Relaxation rate of a birth–death process with stimulated and spontaneous emission

A count n = 0, 1, 2, … rises by one at rate b(n) = 4n²/(n² + 36) + 0.5(n + 1) (cooperative self-activation + stimulated and spontaneous emission) and falls by one at rate d(n) = 0.25n + 0.2n(n − 1) + 0.02n(n − 1)(n − 2) (decay + pairwise competition + three-body loss). Bound the generator's gap Δ, with no cut-off on n.

Bounds are rounded outwards (lower ones down, upper ones up), and the constant B in Hardy's inequality is rounded up. Percentages come from the printed bounds.

For any observable f, the differences f(n+1) − f(n) decay under a tridiagonal matrix whose row n is −d(n), a(n) = b(n) + d(n+1), −b(n+1). Constants drop out, so its lowest level is Δ. A positive trial vector with successive ratios v(n) gives Chen's Barta-type bound Δ ≥ inf κ(n), κ = a(n) − d(n)/v(n−1) − b(n+1)v(n).
With v = 1, κ = (6n⁶ + 46n⁵ + 481n⁴ + 2864n³ + 8615n² + 14688n − 47700)/[100(n² + 36)(n² + 2n + 37)], and runs −53/148, −21/148, 0.27, 0.879, 1.66, 2.59, …. Its least value is at n = 0, and gives no bound.

From π(n+1)/π(n) = b(n)/d(n+1), the equilibrium π runs 0.091, 0.182, 0.224, 0.206, 0.149, 0.086, 0.040, 0.015, 0.0049, …, with median 3. Hardy's inequality gives Δ ≥ 1/(4B), where B is the largest product of a tail's probability and the resistance Σ1/(πb) between it and the median. From the unrounded π, the largest on each side are 0.0911 × 29.3 for n ≤ 0 and 0.148 × 3.54 for n ≥ 5. So Δ ≥ 1/(4 × 2.67) ≥ 0.0936.

To force κ ≥ x, take p(n) = b(n+1)v(n) from the pivots p(n) = a(n) − x − b(n)d(n)/p(n−1):
n | b | d | a | p at x = 0.4, rounded down | at 0.42, up
0 | 0.5 | 0 | 0.75 | 0.35 | 0.33
1 | 41/37 | 0.25 | 743/370 | 0.816 | 0.749
2 | 1.9 | 0.9 | 3.97 | 1.47 | 1.27
3 | 2.8 | 2.07 | 6.68 | 2.33 | 1.7
4 | 97/26 | 3.88 | 2647/260 | 3.56 | 1.25
5 | 283/61 | 6.45 | 8869/610 | 5.73 | −9.81
6 | 5.5 | 9.9 | 19.85 | – | –
As p(5) ≥ b(6), continue with v = 1. Then κ(6 + j) − 0.4 ≥ (6j⁶ + 262j⁵ + 5061j⁴ + 55848j³ + 367063j² + 1339860j + 1985400)/[100(j² + 14j + 85)(j² + 12j + 72)] ≥ 0, so Δ ≥ 0.4. The pivot −9.81 shows that a finite block has a level at or below 0.42, so Δ ≤ 0.42.

The same two tests, with x optimized:
pivots kept | tail v | Δ ≥ | Δ ≤ | width over the best upper bound | seconds
2 | 1 | none | 0.559 | – | 0.2
3 | 1 | 0.0620 | 0.483 | 103% | 0.2
5 | 1 | 0.378 | 0.425 | 11% | 0.2
6 | 1 | 0.4022 | 0.4148 | 3.1% | 0.2
8 | 1 | 0.40882 | 0.40959 | 0.19% | 0.2
9 | 1 | 0.409059 | 0.40922 | 0.039% | 0.2
11 | 1 | 0.409109 | 0.409115 | 0.0015% | 0.2

So 0.409109 ≤ Δ ≤ 0.409115, a width of 0.0015% of the upper bound. Hardy reaches 23% of that bound. The test function n has ⟨b⟩/Var n ≈ 2.57/2.96, about 2.12 times that bound (uncertified).